Cutting the anion of 1,4-diphenylbutadiene into fragments: lower bounds in the Hubbard model

The neutral parent is C₁₆H₁₄, with the SMILES C(C=Cc1ccccc1)=Cc1ccccc1. Its 16 carbons, numbered in that order, have one π orbital each, and the 17 bonds are 1–2–…–9, 10–11–…–16, 1–10, 4–9 and 11–16. The Hamiltonian is H = −t Σ hᵢⱼ + U Σ nᵢ↑nᵢ↓, where hᵢⱼ = Σσ (c†ᵢσ cⱼσ + h.c.) hops along a bond. Here t = 1 and U = 8, so energies are in units of t.

We bound E₀, the lowest energy of this finite lattice model with 17 π electrons, using interacting pieces of at most six atoms.

Bounds are rounded outwards (lower ones down, upper ones up). Gaps and percentages come from the printed numbers.

From above, the best determinant found gives 2.784 and a matrix-product state of bond dimension 200 gives E₀ ≤ 0.788, with a hopping energy of −11.8. For a lower bound, put xᵢ = nᵢ − 1 and qᵢ = xᵢ²/2. Since Σxᵢ = 1, the on-site terms equal 8Σqᵢ + 4, and any multiple μ(Σxᵢ − 1) can be subtracted. If H is cut into pieces, E₀ is at least the sum of their lowest eigenvalues, each taken over all electron numbers N and spins S (Anderson's bound).

Start with the hexagons with linking pieces. A linking piece is a bond that those rings miss, with its neighbours if that makes at most six. Each term is shared equally among those of the seven pieces that contain it. Here μ = 2.4, which leaves a constant of 6.4. Like pieces share a row.

piece | how many | N, S | energy ≥
−(1/3)(h₁₂ + h₂₃) − 0.5h₃₄ + 2(q₁ + q₂) + (8/3)(q₃ + q₄) − 0.6(x₁ + x₂) − 0.8(x₃ + x₄) | 2 | 4, 0 | −0.593
−(1/3)(h₁₂ + h₁,₁₀ + h₂₃) + 2(q₁ + q₂) + (8/3)(q₃ + q₁₀) − 0.6(x₁ + x₂) − 0.8(x₃ + x₁₀) | 1 | 4, 0 | −0.432
−(1/3)h₁,₁₀ − 0.5(h₁₀,₁₁ + h₁₁,₁₂ + h₁₁,₁₆) + 2q₁ + (8/3)(q₁₀ + q₁₁) + 4(q₁₂ + q₁₆) − 0.6x₁ − 0.8(x₁₀ + x₁₁) − 1.2(x₁₂ + x₁₆) | 2 | 5, 1/2 | −0.730
−0.5(h₄₅ + h₄₉) − (h₅₆ + h₆₇ + h₇₈ + h₈₉) + (8/3)q₄ + 4(q₅ + q₉) + 8(q₆ + q₇ + q₈) − 0.8x₄ − 1.2(x₅ + x₉) − 2.4(x₆ + x₇ + x₈) | 2 | 6, 0 | −2.031

So E₀ ≥ 6.4 − 2×0.593 − 0.432 − 2×0.730 − 2×2.031 = −0.740. The pieces' ground states disagree: ⟨h₁,₁₀⟩ is 0.40 in {1, 2, 10, 11} but 0.91 in {1, 2, 3, 10} (the symmetry-averaged trial state has 0.76), and ⟨q₅⟩ is 0.026 in {2, 3, 4, 5, 9} but 0.064 in {4, 5, 6, 7, 8, 9} (the trial state has 0.060). Moving a little of a term to the piece where it contributes the higher energy raises the sum.

The next table tunes the shares, then adds a free-electron piece that spans the whole graph (its minimum is −Σ|one-electron levels|), and then lets overlapping pieces trade terms Sᵢ·Sⱼ, xᵢxⱼ and longer hops that cancel in the sum. Each entry has its own tuned μ.

pieces | how many | atoms in each | equal | tuned | free piece | trades | gap/hopping energy | seconds
bonds | 17 | 2 | −7.18 | −7.17 | −6.46 | −6.46 | 61% | 1.7
stars (an atom and its neighbours) | 16 | 3–4 | −2.03 | −1.25 | −1.25 | −1.22 | 17% | 2.9
connected triples | 20 | 3 | −2.49 | −1.88 | −1.88 | −1.87 | 23% | 2.7
hexagons with linking pieces | 7 | 4–6 | −0.67 | 0.06 | 0.06 | 0.15 | 5.4% | 8.8
connected sets of four | 25 | 4 | −2.08 | −0.74 | −0.74 | −0.65 | 12% | 7.0
bonds with all their neighbours | 17 | 4–5 | −1.67 | −0.55 | −0.55 | −0.45 | 10% | 7.7

For the hexagons with linking pieces, the three steps remove 50%, 0% and 6% of the equal shares' gap.

Here is a whole certificate on the hexagons with linking pieces, with the shares from the column “tuned” rounded. Here μ = 2.55, which leaves a constant of 6.55. Copies are images under the symmetries of H. A piece's slack is its mean in the symmetry-averaged trial state less its bound.

piece | copies | N, S | energy ≥ | slack
−0.3h₁₂ − 0.4h₂₃ − 0.25h₃₄ + 1.1q₁ + 3.05q₂ + 2.85q₃ + 0.75q₄ − 0.4x₁ − 0.9x₂ − 0.85x₃ − 0.3x₄ | 2 | 4, 0 | −0.401 | 0.097
−0.4h₁₂ − 0.25(h₁,₁₀ + h₂₃) + 2.65(q₁ + q₂) + 0.8(q₃ + q₁₀) − 0.8(x₁ + x₂) − 0.3(x₃ + x₁₀) | 1 | 4, 0 | −0.396 | 0.063
−0.35(h₁,₁₀ + h₁₁,₁₂ + h₁₁,₁₆) − 0.75h₁₀,₁₁ + 1.2q₁ + 4.35q₁₀ + 4.2q₁₁ + 1.15(q₁₂ + q₁₆) − 0.45x₁ − 1.4x₁₀ − 1.2x₁₁ − 0.35(x₁₂ + x₁₆) | 2 | 6, 1 | −0.750 | 0.164
−0.65(h₄₅ + h₄₉) − (h₅₆ + h₆₇ + h₇₈ + h₈₉) + 3.05q₄ + 6.85(q₅ + q₉) + 8(q₆ + q₇ + q₈) − 1.05x₄ − 2.2(x₅ + x₉) − 2.55(x₆ + x₇ + x₈) | 2 | 6, 0 | −1.913 | 0.088

So E₀ ≥ 6.55 − 2×0.401 − 0.396 − 2×0.750 − 2×1.913 = 0.026. The slacks of all copies add up to 0.761, which is this certificate's gap up to rounding, and 43% of that lies in the piece on {1, 10, 11, 12, 16} and its image. The best entry in the table of all the cuts gives 0.15 ≤ E₀ ≤ 0.788.